Weighted Anderson clusters for the spin-½ Heisenberg bond-alternating diamond chain

Each cell n ∈ ℤ has spins aₙ, bₙ and cₙ of length ½ (ħ = 1), and

H = Σₙ [aₙ·bₙ + aₙ·cₙ + 1.5 (bₙ·aₙ₊₁ + cₙ·aₙ₊₁) + 0.25 bₙ·cₙ].

Bound the ground-state energy per cell, e, by sharing each coupling among its copies in a finite cluster, equally and then optimally.

Gaps come from the printed, rounded bounds.

If the translates of K add up to H, then e is at least K's lowest level. All bounds are verified and rounded outwards. On the consecutive sites a₁, b₁, c₁, a₂ (written a₁…a₂), equal shares give

K = a₁·b₁ + a₁·c₁ + (3/2) (b₁·a₂ + c₁·a₂) + (1/4) b₁·c₁.

For total spin 0, with a₁ + b₁ of length 0 or 1, the matrix is [[−15/8, −9√3/16], [−9√3/16, −3/4]]. The sectors of K begin at −2.4375 for total spin 0 (2 multiplets), −1.281 for 1 (3) and 1.3125 for 2 (1). So e ≥ −2.4375.

On a₁…b₂, equal shares give

K = (1/2) (a₁·b₁ + a₂·b₂) + a₁·c₁ + (3/2) (b₁·a₂ + c₁·a₂) + (1/4) b₁·c₁.

The sectors of K begin at −2.244 for total spin ½ (5 multiplets), −1.313 for 3/2 (4) and 1.3125 for 5/2 (1). So e ≥ −2.244.

The lowest multiplet has ⟨a₁·b₁⟩ = −0.40 and ⟨a₂·b₂⟩ = −0.14. To first order, moving part of a positive coupling to a copy with a higher mean raises the level. Optimizing and rounding gives

K = 0.1 a₁·b₁ + 0.9 a₂·b₂ + a₁·c₁ + 1.5 b₁·a₂ + 1.5 c₁·a₂ + 0.25 b₁·c₁.

The sectors of K begin at −2.194 for total spin ½, −1.431 for 3/2 and 1.3125 for 5/2. So e ≥ −2.194.

Matrix-product states of bond dimension χ give e ≤ −1.704 (χ = 2) and −1.789 (χ = 4 to 48). For 13 of the 29 clusters tried, picked by their results, the table has the lower bound with equal shares, that level's total spin, and the bound with optimized shares. A gap is the distance to −1.789 as a fraction of |e| ≈ 1.789.

cluster | spins | states | equal shares | total spin | gap | optimized | gap | time
a₁…a₂ | 4 | 16 | −2.4375 | 0 | 36% | −2.4375 | 36% | 0.01 s
b₁…c₂ | 5 | 32 | −1.844 | 3/2 | 3.1% | −1.844 | 3.1% | 0.02 s
b₁…a₃ | 6 | 64 | −1.947 | 1 | 8.8% | −1.841 | 2.9% | 0.03 s
b₁…b₃ | 7 | 128 | −1.885 | 3/2 | 5.4% | −1.834 | 2.5% | 0.04 s
b₁…c₃ | 8 | 256 | −1.819 | 2 | 1.7% | −1.816 | 1.5% | 0.1 s
b₁…a₄ | 9 | 512 | −1.881 | 3/2 | 5.1% | −1.813 | 1.3% | 0.2 s
b₁…b₄ | 10 | 1024 | −1.843 | 2 | 3.0% | −1.810 | 1.2% | 0.4 s
b₁…c₄ | 11 | 2048 | −1.809 | 5/2 | 1.1% | −1.805 | 0.89% | 0.4 s
a₁…c₄ | 12 | 4096 | −1.901 | 2 | 6.3% | −1.805 | 0.89% | 7 s
b₁…a₅ | 12 | 4096 | −1.853 | 2 | 3.6% | −1.803 | 0.78% | 4 s
c₁…b₅ | 12 | 4096 | −1.904 | 2 | 6.4% | −1.810 | 1.2% | 8 s
b₁…b₅ | 13 | 8192 | −1.827 | 5/2 | 2.1% | −1.802 | 0.73% | 10 s
b₁…c₅ | 14 | 16384 | −1.805 | 3 | 0.89% | −1.803 (unconverged) | 0.78% | 15 s

So −1.802 ≤ e ≤ −1.789. The lower bound comes from the row b₁…b₅, whose shares are listed below. Optimized, b₁…a₅ already beats the −1.805 of 14 spins with equal shares. The cluster c₁…b₅, which cuts a₁·c₁, b₁·a₂, b₁·c₁ on the left and a₅·c₅, b₅·a₆, b₅·c₅ on the right, leaves an optimized gap of 0.021, which is 1.5 times the 0.014 of b₁…a₅, which cuts a₁·b₁, a₁·c₁ on the left and a₅·b₅, a₅·c₅ on the right. On b₁…c₄ optimizing gains 0.004. With the rest kept equal, reweighting aₙ·bₙ and aₙ·cₙ alone recovers 44% of the unrounded gain; bₙ·aₙ₊₁ and cₙ·aₙ₊₁ alone, 30%; bₙ·cₙ alone, under 0.1% (separate gains need not add up).

On b₁…b₅, the rounded shares below, listed from left to right, prove e ≥ −1.802. At the optimum, some state of the lowest level gives all copies of a term one mean. The means are uncertified.

term | copies' means at equal shares | new shares | common mean at the optimum | trial state
aₙ·bₙ | −0.28, −0.29, −0.29, −0.33 | 0.294, 0.461, 0.228, 0.017 | −0.294 | −0.288
aₙ·cₙ | −0.33, −0.35, −0.34 | 0.298, 0.472, 0.23 | −0.296 | −0.288
bₙ·aₙ₊₁ | −0.42, −0.42, −0.41, −0.46 | 0.375, 0.686, 0.395, 0.044 | −0.425 | −0.425
cₙ·aₙ₊₁ | −0.42, −0.39, −0.39, −0.43 | 0.375, 0.686, 0.395, 0.044 | −0.424 | −0.425
bₙ·cₙ | 0.25, 0.25, 0.25, 0.25 | 0.222, 0.312, −0.4, 0.116 | 0.250 | 0.250

Periodic rings have the uncertified energies per cell −1.7984 for 3 cells (inside [−1.802, −1.789]), −1.7918 for 4 (inside) and −1.7904 for 5 (inside).

With coupling J on bₙ·cₙ, the cluster a₁…b₂ has these rounded best shares. The upper bounds use χ ≤ 16.

J | equal-share bound | shares of aₙ·bₙ | e ≥ | e ≤
0.125 | −2.274 | 0, 1 | −2.223 | −1.821
0.375 | −2.214 | 0.25, 0.75 | −2.173 | −1.758
0.5 | −2.185 | 0.25, 0.75 | −2.147 | −1.727
0.75 | −2.127 | 0.25, 0.75 | −2.098 | −1.664